The best order of 9 unequal line charges in a linear harmonic trap

9 classical particles move on the x axis: 2 of kind A (charge q = 1, trap energy x²) and 7 of kind B (charge q = 1, trap energy 1.5x²). A pair at distance r adds −qq′ ln r. Find the order in the ground state, and enclose its energy E₀.

Bounds, including the cost of other orders, are rounded outwards (lower ones down, upper ones up), and the closest rival's energy down and its slack up. Percentages come from the printed bounds.

Clusters first. Write each trap energy as kx²/2. The k total 25, so Lagrange's identity bounds the trap energy below by Σ_pairs kk′r²/50, and each pair can be minimized alone.
pair | number | energy | best r | minimum
AA | 1 | (2/25)r² − ln r | 2.5 | −0.4163
AB | 14 | (3/25)r² − ln r | 2.041 | −0.2136
BB | 21 | (9/50)r² − ln r | 1.667 | −0.0108
So E₀ ≥ −3.64. The sum of a triple's three such pair energies has the minimum (certified as below) ABA −0.671 (×7), ABB −0.183 (×42), BBB 0.314 (×35). Each pair lies in 7 triples, and dividing the total by 7 gives E₀ ≥ −0.20. The 126 clusters of 4, divided by 21, give 1.95. The 126 clusters of 5, divided by 35, give 3.46.

In a fixed order each pair energy is convex in x′ − x, so it lies above its tangent at trial positions, a constant force qq′/r. The particles then decouple. With G the net force on one from the others, minimizing kx²/2 − Gx gives E ≥ E_trial − Σ (kx − G)²/(2k) for that whole order. Take ABBBBBBBA at −2.2, −1.4, −0.9, −0.4, 0, 0.4, 0.9, 1.4, 2.2. For each later particle, a row gives the distance, the pair energy and the force on that particle.
A₁ | 0.8, 0.223, 1.25 | 1.3, −0.262, 0.769 | 1.8, −0.588, 0.556 | 2.2, −0.788, 0.455 | 2.6, −0.956, 0.385 | 3.1, −1.131, 0.323 | 3.6, −1.281, 0.278 | 4.4, −1.482, 0.227
B₂ | 0.5, 0.693, 2 | 1, 0, 1 | 1.4, −0.336, 0.714 | 1.8, −0.588, 0.556 | 2.3, −0.833, 0.435 | 2.8, −1.03, 0.357 | 3.6, −1.281, 0.278
B₃ | 0.5, 0.693, 2 | 0.9, 0.105, 1.111 | 1.3, −0.262, 0.769 | 1.8, −0.588, 0.556 | 2.3, −0.833, 0.435 | 3.1, −1.131, 0.323
B₄ | 0.4, 0.916, 2.5 | 0.8, 0.223, 1.25 | 1.3, −0.262, 0.769 | 1.8, −0.588, 0.556 | 2.6, −0.956, 0.385
B₅ | 0.4, 0.916, 2.5 | 0.9, 0.105, 1.111 | 1.4, −0.336, 0.714 | 2.2, −0.788, 0.455
B₆ | 0.5, 0.693, 2 | 1, 0, 1 | 1.8, −0.588, 0.556
B₇ | 0.5, 0.693, 2 | 1.3, −0.262, 0.769
B₈ | 0.8, 0.223, 1.25
particle | G | kx | slack
A₁ | −4.243 | −4.4 | 0.0062
B₂ | −4.09 | −4.2 | 0.0020
B₃ | −2.425 | −2.7 | 0.013
B₄ | −1.904 | −1.2 | 0.083
B₅ | 0 | 0 | 0
B₆ | 1.904 | 1.2 | 0.083
B₇ | 2.425 | 2.7 | 0.013
B₈ | 4.09 | 4.2 | 0.0020
A₉ | 4.243 | 4.4 | 0.0062
The rows' pair energies sum to −6.265 − 3.375 − 2.016 − 0.667 − 0.103 + 0.105 + 0.431 + 0.223, and the trap adds 18.470. The minimum for ABBBBBBBA is therefore in [6.59, 6.81].

trial for ABBBBBBBA | lower | upper | gap/(Σ_pairs qq′)
equal spacing 0.5 from −2, matched to the equilibrium | 5.1 | 7.3 | 6.1%
equilibrium rounded to 0.1 | 6.59 | 6.81 | 0.61%
equilibrium rounded to 0.01 | 6.7672 | 6.7687 | 0.0042%
equilibrium rounded to 0.001 | 6.768272 | 6.768303 | 8.6×10⁻⁵%
Here Σ_pairs qq′ = 36. Measured from the final upper bound, the cluster bounds leave 29%, 19%, 13% and 9.2%.

The closest rival, AABBBBBBB, taken at −2.28, −1.61, −0.99, −0.52, −0.08, 0.35, 0.79, 1.26, 1.8, has the unbalanced forces 0.036, −0.04, 0.021, −0.005, −0.033, 0.0004, 0.002, −0.022, −0.009, so it can't go below its energy less its slack, 7.586 − 0.002 = 7.584. Certifying all 20 orders (up to reflection) at their equilibria, in interval arithmetic, took 0.03 s. The table has the lowest 14 and the highest two.
rank | order | spacings | E, at least
1 | ABBBBBBBA | 0.78, 0.50, 0.45, 0.43, 0.43, 0.45, 0.50, 0.78 | 6.768297
2 | AABBBBBBB | 0.66, 0.62, 0.47, 0.44, 0.43, 0.44, 0.47, 0.54 | 7.586
3 | ABBBBBBAB | 0.78, 0.50, 0.45, 0.43, 0.43, 0.45, 0.56, 0.46 | 7.79
4 | ABABBBBBB | 0.76, 0.44, 0.50, 0.44, 0.43, 0.44, 0.47, 0.54 | 8.25
5 | ABBBBBABB | 0.78, 0.50, 0.45, 0.43, 0.44, 0.48, 0.42, 0.52 | 8.35
6 | ABBABBBBB | 0.77, 0.49, 0.42, 0.45, 0.43, 0.44, 0.47, 0.54 | 8.59
7 | ABBBBABBB | 0.78, 0.50, 0.45, 0.43, 0.44, 0.42, 0.46, 0.53 | 8.64
8 | ABBBABBBB | 0.78, 0.49, 0.45, 0.43, 0.43, 0.44, 0.47, 0.54 | 8.72
9 | BABBBBBAB | 0.46, 0.56, 0.45, 0.43, 0.43, 0.45, 0.56, 0.46 | 8.83
10 | BAABBBBBB | 0.44, 0.50, 0.51, 0.44, 0.43, 0.44, 0.47, 0.54 | 9.29
11 | BABBBBABB | 0.46, 0.56, 0.45, 0.43, 0.43, 0.48, 0.42, 0.52 | 9.38
12 | BABABBBBB | 0.45, 0.55, 0.43, 0.45, 0.43, 0.44, 0.47, 0.54 | 9.64
13 | BABBBABBB | 0.46, 0.56, 0.45, 0.43, 0.44, 0.42, 0.46, 0.53 | 9.68
14 | BABBABBBB | 0.46, 0.56, 0.45, 0.43, 0.43, 0.44, 0.46, 0.54 | 9.76
19 | BBBABABBB | 0.53, 0.46, 0.41, 0.44, 0.44, 0.41, 0.46, 0.53 | 10.53
20 | BBBAABBBB | 0.53, 0.46, 0.41, 0.44, 0.42, 0.43, 0.46, 0.54 | 10.62
The first equilibrium's energy is at most 6.768298. So 6.768297 ≤ E₀ ≤ 6.768298, and the ground state is ABBBBBBBA. Any inequivalent order costs at least 0.81 more, about 2.3% of Σ_pairs qq′.